Cluster expansion of a lattice gas on the hcp lattice: how to share the energy among clusters

The infinite hcp lattice consists of the integer points (x, y, z) with x − y ≡ 0 mod 3 for even z and x − y ≡ 1 mod 3 for odd z, with metric R² = x² + xy + y² + 2z². Each site has an occupation n = 0 or 1, and H = Σ V nᵢnⱼ + Σ W nᵢnⱼnₖ − Σ μ nᵢ, counting each pair once, with couplings labelled by symmetry class. W acts on every image of the equilateral triangle (0,0,0), (1,1,0), (−1,2,0) (1 per site).

class | R² | example | pairs per site
1 | 3 | (0,0,0) to (1,1,0), Δz = 0 | 3
1′ | 3 | (0,0,0) to (1,0,1), Δz = ±1 | 3
4 | 9 | (0,0,0) to (2,1,1), Δz = ±1 | 6

Bound the ground-state energy per site, E₀, for (V₁, V₁′, V₄, W, μ) = (4, −3, 1, 1, 19), (4, 4, 1, −1, 9) and (6, 5, 1, −2, 33).

With spatial averages θ = ⟨n⟩, P = ⟨nᵢnⱼ⟩ and T = ⟨nᵢnⱼnₖ⟩, the energy per site is E = 3V₁P₁ + 3V₁′P₁′ + 6V₄P₄ + WT − μθ. If a cluster's energy ε averages to E over its symmetry images, then E₀ ≥ min ε. Equal shares divide each coefficient by the number of such terms in the cluster. Optimized shares, from a linear program, move weight between terms that are congruent under the lattice's symmetries. Consistent marginals also allow differences of congruent products that are not in H, which average to zero too. Every bound is checked exactly on all states. The clusters need not be nested, and a site's letter also stands for its value.

sites | cluster | terms in θ, P₁, P₁′, P₄, T | states up to symmetry
6 | a (2,−1,0), b (−2,1,0), c (0,3,0), d (1,0,1), e (−1,1,1), f (0,2,1) | 6, 3, 3, 6, 1 | 20
9 | a (0,0,0), b (1,1,0), c (−1,2,0), d (0,−1,1), e (2,1,1), f (−2,3,1), g (0,0,2), k (1,1,2), l (−1,2,2) | 9, 6, 6, 12, 2 | 74
11 | a (1,0,−1), b (3,−3,0), c (4,−2,0), d (−1,−1,0), e (2,−1,0), f (0,0,0), g (−2,1,0), k (1,1,0), l (2,2,0), m (0,3,0), o (1,0,1) | 11, 12, 6, 12, 3 | 312
12 | a (1,0,−1), b (−1,1,−1), c (0,2,−1), d (2,−1,0), e (0,0,0), f (−2,1,0), g (1,1,0), k (−1,2,0), l (0,3,0), m (1,0,1), o (−1,1,1), p (0,2,1) | 12, 15, 18, 12, 3 | 484

The 6-site cluster can be checked by hand. The table below lists its states up to symmetry, with their sums of the terms in θ, P₁, P₁′, P₄, T, and their energies.
For (4, −3, 1, 1, 19), equal shares for (θ, P₁, P₁′, P₄, T) are (−19/6, 4, −3, 1, 1), which gives ε₁ ≥ −83/6. Adding −(7/6)(d + e + f) + (7/6)(a + b + c), which averages to 0, gives ε₁′ ≥ −38/3.
For (4, 4, 1, −1, 9), equal shares are (−3/2, 4, 4, 1, −1), which gives ε₂ ≥ −9/2. Adding −(3/4)(d + e + f) + (3/4)(a + b + c), which averages to 0, gives ε₂′ ≥ −9/4.
For (6, 5, 1, −2, 33), equal shares are (−11/2, 6, 5, 1, −2), which gives ε₃ ≥ −33/2. Adding −3(d + e + f) + 3(a + b + c), which averages to 0, gives ε₃′ ≥ −23/2.

abcdef | sums of its terms | 6ε₁ | 3ε₁′ | 2ε₂ | 4ε₂′ | 2ε₃ | 2ε₃′
000000 | 0, 0, 0, 0, 0 | 0 | 0 | 0 | 0 | 0 | 0
000001 | 1, 0, 0, 0, 0 | −19 | −13 | −3 | −9 | −11 | −17
000011 | 2, 1, 0, 0, 0 | −14 | −14 | 2 | −2 | −10 | −22
000111 | 3, 3, 0, 0, 1 | 21 | 0 | 13 | 17 | −1 | −19
001000 | 1, 0, 0, 0, 0 | −19 | −6 | −3 | −3 | −11 | −5
001001 | 2, 0, 1, 0, 0 | −56 | −28 | 2 | 4 | −12 | −12
001010 | 2, 0, 0, 1, 0 | −32 | −16 | −4 | −8 | −20 | −20
001011 | 3, 1, 1, 1, 0 | −45 | −26 | 9 | 15 | −9 | −15
001110 | 3, 1, 0, 2, 0 | −21 | −14 | 3 | 3 | −17 | −23
001111 | 4, 3, 1, 2, 1 | −4 | −9 | 22 | 38 | 2 | −10
011000 | 2, 0, 0, 0, 0 | −38 | −12 | −6 | −6 | −22 | −10
011001 | 3, 0, 1, 1, 0 | −69 | −31 | 1 | 5 | −21 | −15
011011 | 4, 1, 2, 2, 0 | −76 | −38 | 16 | 32 | −8 | −8
011100 | 3, 0, 0, 2, 0 | −45 | −19 | −5 | −7 | −29 | −23
011101 | 4, 1, 1, 3, 0 | −52 | −26 | 10 | 20 | −16 | −16
011111 | 5, 3, 2, 4, 1 | −29 | −18 | 31 | 59 | 5 | −1
111000 | 3, 0, 0, 0, 0 | −57 | −18 | −9 | −9 | −33 | −15
111001 | 4, 0, 1, 2, 0 | −82 | −34 | 0 | 6 | −30 | −18
111011 | 5, 1, 2, 4, 0 | −83 | −38 | 17 | 37 | −15 | −9
111111 | 6, 3, 3, 6, 1 | −54 | −27 | 40 | 80 | 8 | 8

For (4, −3, 1, 1, 19), take vacancies only where y ≡ 0 mod 4 (8-site cell, space group Pmma). Its moments (θ, P₁, P₁′, P₄, T) are (3/4, 1/2, 7/12, 1/2, 1/4), so E₀ ≤ −41/4. The table gives a lowest state of each cluster under equal shares, and its lower bounds. Gaps, in brackets, are relative to the ordering energy (a uniformly random configuration’s energy minus this one’s), −57/8 + 41/4 = 25/8. Consistent marginals gain nothing over optimized shares on these clusters.

sites | lowest state | equal | optimized
6 | 111011 | −83/6 (115%) | −38/3 (77%)
9 | 011111011 | −115/9 (81%) | −38/3 (77%)
11 | 10001101001 | −161/11 (140%) | −114/11 (3.6%)
12 | 111010110111 | −241/20 (58%) | −114/11 (3.6%)

So −114/11 ≤ E₀ ≤ −41/4. On 6 sites equal shares pick 111011, which, averaged over the cluster's symmetries, gives ⟨a⟩ = 1 but ⟨d⟩ = 2/3, although these are congruent.

For (4, 4, 1, −1, 9), take particles only at (0,0,0), (0,2,1), with periods (0,0,2), (2,2,0), (−2,4,0) (8-site cell, D0₁₉ order). Its moments are (1/4, 0, 0, 0, 0), so E₀ ≤ −9/4. Gaps, in brackets, are relative to the ordering energy, 23/8 + 9/4 = 41/8. Consistent marginals gain nothing over optimized shares on these clusters. An entry “same” repeats the bound to its left.

sites | lowest state | equal | optimized
6 | 111000 | −9/2 (44%) | −9/4
9 | 000111000 | −3 (15%) | −9/4
11 | 00001010010 | −27/11 (4.0%) | −9/4
12 | 000101001000 | −9/4 | same

So E₀ = −9/4.

For (6, 5, 1, −2, 33), take particles only where x + y ≡ 0 mod 2 (4-site cell, B19 order). Its moments are (1/2, 1/6, 1/6, 1/6, 0), so E₀ ≤ −10. Gaps, in brackets, are relative to the ordering energy, −7 + 10 = 3. Consistent marginals gain nothing over optimized shares on these clusters.

sites | lowest state | equal | optimized
6 | 111000 | −33/2 (217%) | −23/2 (50%)
9 | 001110001 | −38/3 (89%) | −23/2 (50%)
11 | 01110011110 | −85/6 (139%) | −10
12 | 111000000111 | −319/30 (21%) | −10

So E₀ = −10.

The linear programs for the two largest clusters took 0.1 s on 11 sites and 0.2 s on 12 sites.